Josephson array at offset charge 1/2 on the honeycomb lattice with second neighbours: moment bootstrap

On the infinite honeycomb lattice with second neighbours (short bonds to first and long bonds to second neighbours), each site has a phase θ and an integer charge n = −i∂/∂θ. A site has 3 short bonds and 6 long bonds. With ν = n − 1/2 and θ_ij = θ_i − θ_j,
H = ½ Σ ν_i² − ¼ Σ_short cos θ_ij − 0.025 Σ_long cos θ_ij.
Bound the ground-state energy per site, e.

Bounds and proved ranges are rounded outwards (lower ends down, upper ends up). Gaps come from the rounded bounds.

A first lower bound is an uncertainty relation. Let C + iS = ¼ Σ_short exp i(θ − θ_j) + 0.025 Σ_long exp i(θ − θ_j) around a site, so that C² + S² ≤ 0.81. For A = ν − i(0.6)S, A†A ≥ 0 reads ν² ≥ 0.6C − 0.36S². A site's energy is at least ½ν² − ½C ≥ 0.18C² − 0.2C − 0.1458, so e ≥ −0.202. Using instead ν² ≥ 1/4 and C ≤ 0.9 gives −0.325.

Trial states give the upper bounds −0.0411 from a mean-field product with ⟨n⟩ = 0.50 and |⟨exp iθ⟩| = 0.69; −0.0468 from a product of clusters of 4 sites.

The bootstrap works with the moments of a large periodic lattice's ground state, which stays a ground state when averaged over the space group, complex conjugation, the global phase and (θ, ν) → (−θ, −ν). Let 1 be a neighbour of site 0 across a short bond and 2 be a neighbour across a long bond, with a prime for another such neighbour, and average over the choices. Products are Weyl-ordered. Then
e = ½⟨ν²⟩ − (3/8)⟨cos(θ₀ − θ₁)⟩ − 0.075⟨cos(θ₀ − θ₂)⟩.
Minimizing this under constraints that the ground state obeys gives a lower bound. For any operators O, the matrix ⟨O†O′⟩ is positive (positivity), and ⟨[H, O]⟩ = 0 (stationarity). As no O can lower the energy, the matrix G(O, O′) = ½⟨O†[H, O′] + O′†[H, O]⟩ is positive too (stability). For example,
⟨[H, ν₀ exp i(θ₀ − θ₁)]⟩ = −1/8 − ¼⟨cos(θ₁ − θ₁′)⟩ − 0.075⟨cos(θ₁ − θ₂)⟩ − ⟨ν₀ν₁ cos(θ₀ − θ₁)⟩ + ⟨ν₀² cos(θ₀ − θ₁)⟩ + (1/8)⟨cos(2θ₀ − 2θ₁)⟩ + ¼⟨cos(2θ₀ − θ₁ − θ₁′)⟩ + 0.075⟨cos(2θ₀ − θ₁ − θ₂)⟩ = 0
⟨[H, ν₀ exp i(θ₀ − θ₂)]⟩ = −0.0125 − (3/8)⟨cos(θ₁ − θ₂)⟩ − (1/16)⟨cos(θ₂ − θ₂′)⟩ − ⟨ν₀ν₂ cos(θ₀ − θ₂)⟩ + ⟨ν₀² cos(θ₀ − θ₂)⟩ + 0.0125⟨cos(2θ₀ − 2θ₂)⟩ + (3/8)⟨cos(2θ₀ − θ₁ − θ₂)⟩ + (1/16)⟨cos(2θ₀ − θ₂ − θ₂′)⟩ = 0
G(ν, ν) = (3/8)⟨cos(θ₀ − θ₁)⟩ + 0.075⟨cos(θ₀ − θ₂)⟩
G(exp(iθ), exp(iθ)) = 1/2
G(ν exp(iθ), ν exp(iθ)) = 1/8 + (3/2)⟨ν²⟩ + (3/8)⟨cos(θ₀ − θ₁)⟩ + 0.075⟨cos(θ₀ − θ₂)⟩
G(exp(iθ), ν exp(iθ)) = 1/4 + ⟨ν²⟩

The first rung is positivity for the operators 1, ν₀, and ν_j and exp ±iθ_0j for the 9 neighbours j of site 0. Later rungs add stationarity and stability, which grow with the moments in use, and these groups of operators (not counting any that the first rung has):
phases (10 operators): exp iθ within one step
doubles (18 operators): exp 2iθ_ij on bonds at site 0
kicks (56 operators): exp iθ_i times 1, ν_i, ν_j or exp iθ_ij on the same bonds
currents (36 operators): ν_i exp ±iθ_ij there
integers: ⟨O†N(N − 1)O′⟩ is positive for phase factors O, as N = n₀ or n₀ + n_j is a whole number
Each dual certificate is checked in interval arithmetic. Its residual is controlled by a priori bounds from ⟨ν²⟩ ≤ 1.2, which holds because e is at most the energy of n = 0.

Each row keeps the earlier constraints. Where there was a choice, the first column shows the gap that each candidate would leave, and the best was taken. Gaps to −0.0468 are relative to the best trial state's gain over the state n = 0, which is 1/8 + 0.0468 = 0.1718.
gap if added | added | moments | largest matrix | e ≥ | gap | seconds (other candidates excluded)
– | first rung | 23 | 29 | −0.1388 | 54% | 0.02
phases 54%, doubles 41%, kicks 30%, currents 31%, integers 51%, stationarity 54%, stability 54% | kicks | 90 | 56 | −0.0989 | 30% | 0.04
phases 30%, doubles 30%, currents 30%, integers 26%, stationarity 29%, stability 30% | integers | 318 | 56 | −0.0914 | 26% | 0.1
phases 26%, doubles 26%, currents 19%, stationarity 24%, stability 24% | currents | 326 | 65 | −0.0796 | 19% | 0.1
phases 19%, doubles 18%, stationarity 18%, stability 19% | stationarity | 326 | 65 | −0.0785 | 18% | 0.2
phases 18%, doubles 18%, stability 18% | stability | 755 | 65 | −0.0770 | 18% | 2
phases 18%, doubles 17% | doubles | 994 | 83 | −0.0759 | 17% | 5
– | phases | 994 | 83 | −0.0759 | 17% | 3
The last rung has 88 stationarity equations. Its gap is 25% without integers, 21% without currents, 18% without stationarity, 18% without stability, 18% without doubles and still 17% without kicks or without phases.

Some optimal moments of the first and last rungs follow. They are uncertified, and quantities at an optimum use their unrounded values. Extremizing a moment on the last rung, with the energy held below the best trial state's, proves a range for it. A dash marks a first-rung moment that isn't in e.
moment | first rung | last rung | proved range
⟨ν²⟩ | 0.19 | 0.32 | 0.28 to 0.44
⟨cos(θ₀ − θ₁)⟩ | 0.52 | 0.53 | 0.42 to 0.59
⟨cos(θ₀ − θ₂)⟩ | 0.49 | 0.49 | 0.27 to 0.57
⟨ν₀ν₁⟩ | – | −0.07 | −0.16 to 0.05
⟨cos(2θ₀ − 2θ₁)⟩ | – | 0.07 | 0.003 to 0.14
At the last optimum, G(exp(iθ), ν exp(iθ))² ≤ G(exp(iθ), exp(iθ)) G(ν exp(iθ), ν exp(iθ)) reads 0.572² ≤ 0.500 × 0.845. In all, −0.0759 ≤ e ≤ −0.0468. Fitted to the last rung's moments, the operator A ≈ ν₀ − 0.25i Σ_short sin θ_0j − 0.081i Σ_long sin θ_0j + 0.057i Σ_short sin 2θ_0j + 0.021i Σ_long sin 2θ_0j has ⟨A†A⟩ = 0.019 before rounding, against 0.32 for its first term alone, so its square is a nearly tight constraint.

With kicks, integers, currents, stationarity and stability added, at other Josephson couplings:
factor | e ≥ | trial state's e | ⟨ν²⟩
1/4 | 0.0843 | 0.0922 | 0.251 to 0.279
1/2 | 0.036 | 0.053 | 0.256 to 0.325
2 | −0.343 | −0.291 | 0.39 to 0.62
4 | −0.975 | −0.926 | 0.68 to 0.86